16 + 7 + 3 unequal charges on the sphere S³ with the inverse-cube repulsion 1/r³

26 classical particles lie on the unit sphere in ℝ⁴: 16 of kind A with charge q = 1, 7 of kind B with charge q = 3 and 3 of kind C with charge q = 4. A pair at chord distance r has the energy qq′ times 1/r³. Enclose the lowest total energy E₀.

Bounds are rounded outwards (lower ones down, upper ones up). Unless stated otherwise, gaps come from the printed bounds.

With t = x·y = 1 − r²/2, two unit charges have f(t) = 1/(2 − 2t)^(3/2). The zonal polynomials of S³ are P₁ = t, P₂ = (4t² − 1)/3, P₃ = 2t³ − t, P₄ = (16t⁴ − 12t² + 1)/5, … By the addition theorem, Σ_ij z_i z_j P_k(t_ij) ≥ 0 for any weights z.

First take z = q. Then any h = Σ c_k P_k ≤ f with c₁, c₂, … ≥ 0 gives E₀ ≥ [2401c₀ − 127h(1)]/2, as Σq = 49 and Σq² = 127. That is the Delsarte–Yudin problem for M = 2401/127 ≈ 18.906 equal particles. If their low multipoles vanished, a particle's partners would have Σ t^j = M⟨t^j⟩ − 1, with the uniform average ⟨t^j⟩, that is −1, 3.7264, −1, 1.3632, −1, … The best h of degree m touches f at the nodes t of their Gauss or Radau rule, with weights w, and proves 63.5 Σ w f. The table uses the unrounded t and w.
m | t (w) | f(t) | lower bound
1 | −0.056 (17.91) | 0.3259 | 370
2 | −1 (3.35), 0.161 (14.56) | 0.1250, 0.4603 | 452
3 | −0.564 (7.93), 0.348 (9.97) | 0.1808, 0.6714 | 516.2
4 | −1 (0.89), −0.425 (8.3), 0.392 (8.72) | 0.1250, 0.2078, 0.7455 | 529.2

A single h touches f at the same t for all pairs, whatever their charges. Instead give pairs of the kinds a and b their own h_ab = c_ab + Σ G_k[a, b] P_k ≤ f. If the matrices G_k are positive semidefinite, each multipole term T_k = ½ Σ_ij q_i q_j G_k[a_i, a_j] P_k(t_ij) is nonnegative, and E is a constant plus Σ_pairs qq′(f − h_ab) + Σ T_k. A certificate of degree 3, checked in interval arithmetic, is
h_AA = 0.5957 + 1.193 P₁ + 1.074 P₂ + 0.771 P₃
h_AB = 0.5837 + 1.029 P₁ + 0.849 P₂ + 0.488 P₃
h_AC = 0.5735 + 0.969 P₁ + 0.768 P₂ + 0.409 P₃
h_BB = 0.5566 + 0.888 P₁ + 0.673 P₂ + 0.31 P₃
h_BC = 0.5436 + 0.836 P₁ + 0.608 P₂ + 0.259 P₃
h_CC = 0.5303 + 0.788 P₁ + 0.55 P₂ + 0.217 P₃
The G_k pass an exact positivity test, with determinants 4.6×10⁻⁷, 7.7×10⁻⁷, 1.7×10⁻⁸. The constant is qq′c_ab for each pair, less ½q² Σ_k G_k[a, a] for each particle:
E₀ ≥ 120 × 0.5957 + 336 × 0.5837 + 192 × 0.5735 + 189 × 0.5566 + 252 × 0.5436 + 48 × 0.5303 − 8 × 3.038 − 31.5 × 1.871 − 24 × 1.555 = 524.7977.

Semidefinite programs give the best certificates. The middle columns are the dual optimum's nearest shell with at least 0.05 partners, as t (partners), and are uncertified.
degree | A around A | A around B | A around C | B around B | B around C | C around C | lower bound | seconds
1 | 0.009 (15) | −0.032 (16) | −0.052 (16) | −0.075 (6) | −0.095 (7) | −0.117 (2) | 371 | 0.07
2 | 0.26 (11.36) | 0.198 (12.63) | 0.168 (14.64) | 0.13 (5.33) | 0.097 (5.2) | 0.063 (1.6) | 454 | 0.1
3 | 0.501 (6.98) | 0.404 (8.04) | 0.359 (11.36) | 0.293 (4.75) | 0.242 (2.24) | 0.188 (1.99) | 525.0 | 0.1
4 | 0.59 (5.6) | 0.466 (7.3) | 0.41 (7.98) | 0.322 (2.84) | 0.257 (4.7) | 0.189 (0.55) | 545.0 | 0.2
6 | 0.628 (3.65) | 0.496 (7.16) | 0.453 (8.15) | 0.32 (3.13) | 0.267 (3.17) | 0.212 (1.17) | 553.46 | 0.4
10 | 0.624 (3.49) | 0.499 (7.08) | 0.453 (8.67) | 0.338 (2.53) | 0.285 (3.77) | −0.427 (1.97) | 554.19 | 0.8
18 | 0.624 (3.48) | 0.499 (7.07) | 0.453 (8.68) | 0.338 (2.54) | 0.285 (3.76) | −0.426 (1.97) | 554.19 | 1.4

The best of 800 numerical descents has its nearest pairs in these ranges (up to four in a row).
pairs | t (partners) | energy of all such pairs
A around A | 0.69 to 0.32 (4.88), 0.23 to 0.21 (0.25), 0.13 to −0.62 (7.63), −0.7 to −0.94 (2.25) | 79.326
A around B | 0.58 to 0.38 (6.14), 0.24 to 0.19 (0.29), 0.03 to −0.79 (8.86), −0.87 to −0.92 (0.57) | 184.950
A around C | 0.51 to 0.44 (5), 0.31 to 0.29 (1), 0.17 to 0.14 (0.67), 0.02 (0.33) | 92.837
B around B | 0.39 to 0.25 (2.57), −0.23 (0.29), −0.31 to −0.32 (0.57), −0.38 to −0.4 (1.14) | 73.571
B around C | 0.37 to 0.24 (4.33), −0.21 (0.33), −0.46 to −0.5 (0.67), −0.59 to −0.6 (0.67) | 113.495
C around C | 0.22 (0.67), −0.42 (0.67), −0.73 (0.67) | 14.010
So 554.19 ≤ E₀ ≤ 558.19. Relative to the upper bound, the gap is 5.2% with a single h of degree 4, and with matrices 34% at degree 1, 19% at 2, 5.9% at 3, 2.4% at 4, 0.85% at 6, 0.72% at 10 and 0.72% at 18.

From unrounded values, the last gap comes from f − h on AA pairs (18%), f − h on AB pairs (18%), T₆ (13%), f − h on AC pairs (9%) and other terms, each no larger (42% in all). In the degree-18 certificate, the top eigenvectors of G₁, G₂, …, times the charges, weight a C 2.96, 2.42, 1.79, 1.07, 0.21, −0.9, −2.32 times as much as an A, against the charge ratio 4.